Two protons and two neutrons in the 0f7/2 shell with a delta force: bounds on the lowest I = 8, T = 0 level

Two protons and two neutrons occupy one j = 7/2 orbit, a finite basis of 16 states, as in the simplest model of ⁴⁴Ti on a ⁴⁰Ca core. In MeV,
H = −2 n₀ − 2.1 n₁ − 0.48 n₂ − 0.99 n₃ − 0.23 n₄ − 0.94 n₅ − 0.12 n₆ − 1.63 n₇,
where n_J counts the pairs of angular momentum J = 0, …, 7 (isospin 1 for even J, 0 for odd). The pair energies are those of an attractive contact force whose spin-triplet strength is 2 times its singlet strength, scaled and rounded. Bound E, the lowest of the three levels with total spin I = 8 and isospin T = 0.

Bounds are rounded outwards (lower ones down, upper ones up), and the certificate's collected terms down. Gaps and percentages come from the printed numbers.

⟨H⟩ depends only on the mean n_J ≥ 0, so minimizing it under any conditions that every state obeys bounds E from below. There are 4·3/2 = 6 pairs, so E ≥ 6·(−2.1) = −12.6. Written as a sum over pairs, T² fixes Y = n₀ + n₂ + n₄ + n₆ at T(T + 1)/2 + 3·4·2/8 = 3. Likewise I² fixes X = 2 n₁ + 6 n₂ + 12 n₃ + 20 n₄ + 30 n₅ + 42 n₆ + 56 n₇ at I(I + 1) + 4·2·j(j + 1) = 72 + 126 = 198. These sum rules give −9.55, at n₀ = 16/7, n₆ = 5/7 and n₇ = 3.

The square of the rank-k multipole operator (k = 2, …, 7) can't be negative. Recoupled into pairs, it is G_k = 4 + 2 Σ R_k(J) n_J ≥ 0, with R_k(J) = −8(−1)^J{7/2 7/2 J; 7/2 7/2 k} (a 6j symbol). The isovector one (k ≥ 1) is G′_k = 12 + 2 (Σ_(J even) − 3 Σ_(J odd)) R_k(J) n_J ≥ 0. The SO(5) quasi-spin Casimir gives n₀ = [(4 − v)(18 − v)/4 + t(t + 1)]/8 at seniority v and reduced isospin t. State counting allows (v, t) = (4, 0), so n₀ = 0.

Of these 14 inequalities the minimum violates five. Each step imposes the violated one that raises the bound most. Only the closest runners-up are named.
1. Imposing n₀ ≤ 0 gives E ≥ −6.21, at n₂ = 8/3, n₆ = 1/3 and n₇ = 3. In its place, G′₁ (which was −6.1) would give −8.69, G₅ (which was −0.65) would give −9.26 and G₇ (which was −0.57) would give −9.28.
2. G′₁ = 12 − (126 n₀ − 354 n₁ + 102 n₂ − 234 n₃ + 46 n₄ − 18 n₅ − 42 n₆ + 294 n₇)/63 is −6.10 there. Imposing G′₁ ≥ 0 gives E ≥ −6.18, at n₁ = 4/9, n₂ = 2, n₆ = 1 and n₇ = 23/9.
Now all 14 hold. For a certificate, subtract the conditions with rounded multipliers, collect terms, and give all 6 pairs the lowest coefficient:
H ≥ H − 1.46 (−n₀) − 0.0051 G′₁ − 1.62 (Y − 3) − 0.00968 (X − 198)
≥ 6.715 − 2.150 n₀ − 2.149 n₁ − 2.150 n₂ − 1.126 n₃ − 2.040 n₄ − 1.232 n₅ − 2.150 n₆ − 2.149 n₇
≥ 6.715 − 6·2.150 ≥ −6.19. The unrounded certificate, which isn't printed, proves the stronger −6.18.
Leaving out one group at a time, the linear program falls to −8.61 without seniority and to −6.21 without the G′_k, and can spare the even-rank G_k or the odd-rank G_k.

Trial states in this sector bound E from above. One of greatest G₂, with n_J ≈ 0, 0.40, 0.84, 0.20, 0.93, 0.57, 1.23, 1.83, gives E ≤ −5.32. The best I = 8, T = 0 vector in 14 determinants (4 ms), with n_J ≈ 0, 0.64, 0.52, 0.17, 1.01, 0.50, 1.47, 1.69, gives E ≤ −5.39. The best vector's excess of 0.80 MeV over −6.19 comes from the certificate's terms (multiplier times value in the unrounded state), led by 0.918·0.499 for n₅ (57%), 1.024·0.167 for n₃ (21%), 0.11·1.01 for n₄ (14%) and 0.0051·7.89 for G′₁ (5%). The other 3% is rounding and smaller terms.

For O of the form a†a†a† (T1) or a†a†a (T2), the three-body terms of O†O + OO† ≥ 0 cancel, which leaves 37 matrix conditions on the n_J, of size ≤ 8. Step 2 violates five, above all T2 at rank 5/2 and isospin 3/2. That one implies 26 n₀ + 92 n₁ + 24 n₂ + 104 n₃ + 28 n₄ + 68 n₅ + 60 n₆ − 82 n₇ ≥ 0, where step 2 has −61, and this cut alone gives −6.17. With all 37, a minimum (uncertified) has n_J ≈ 0, 0.76, 1.43, 0.00, 0.00, 0.13, 1.57, 2.11.
conditions | E ≥ | gap | time
sum rules | −9.55 | 210% | <1 ms
linear program | −6.18 | 40% | <1 ms
+ T1 | −6.18 | 40% | 10 ms
+ T2 | −6.04 | 33% | 40 ms
Gaps to the upper bound are shares of the 1.98 MeV spread of the pair energies. So −6.04 ≤ E ≤ −5.39 MeV, with the lower bound from the T2 row, whose own certificate isn't printed.

Adding ⟨H⟩ ≤ −5.39 and extremizing each n_J encloses its mean in the true lowest state.
J | linear program | + T1, T2
0 | 0.00 to 0.00 | 0.00 to 0.00
1 | 0.00 to 1.55 | 0.02 to 1.16
2 | 0.00 to 2.00 | 0.00 to 1.79
3 | 0.00 to 0.76 | 0.00 to 0.76
4 | 0.00 to 3.00 | 0.00 to 2.28
5 | 0.00 to 0.87 | 0.00 to 0.85
6 | 0.00 to 3.00 | 0.51 to 2.47
7 | 0.91 to 2.56 | 1.19 to 2.26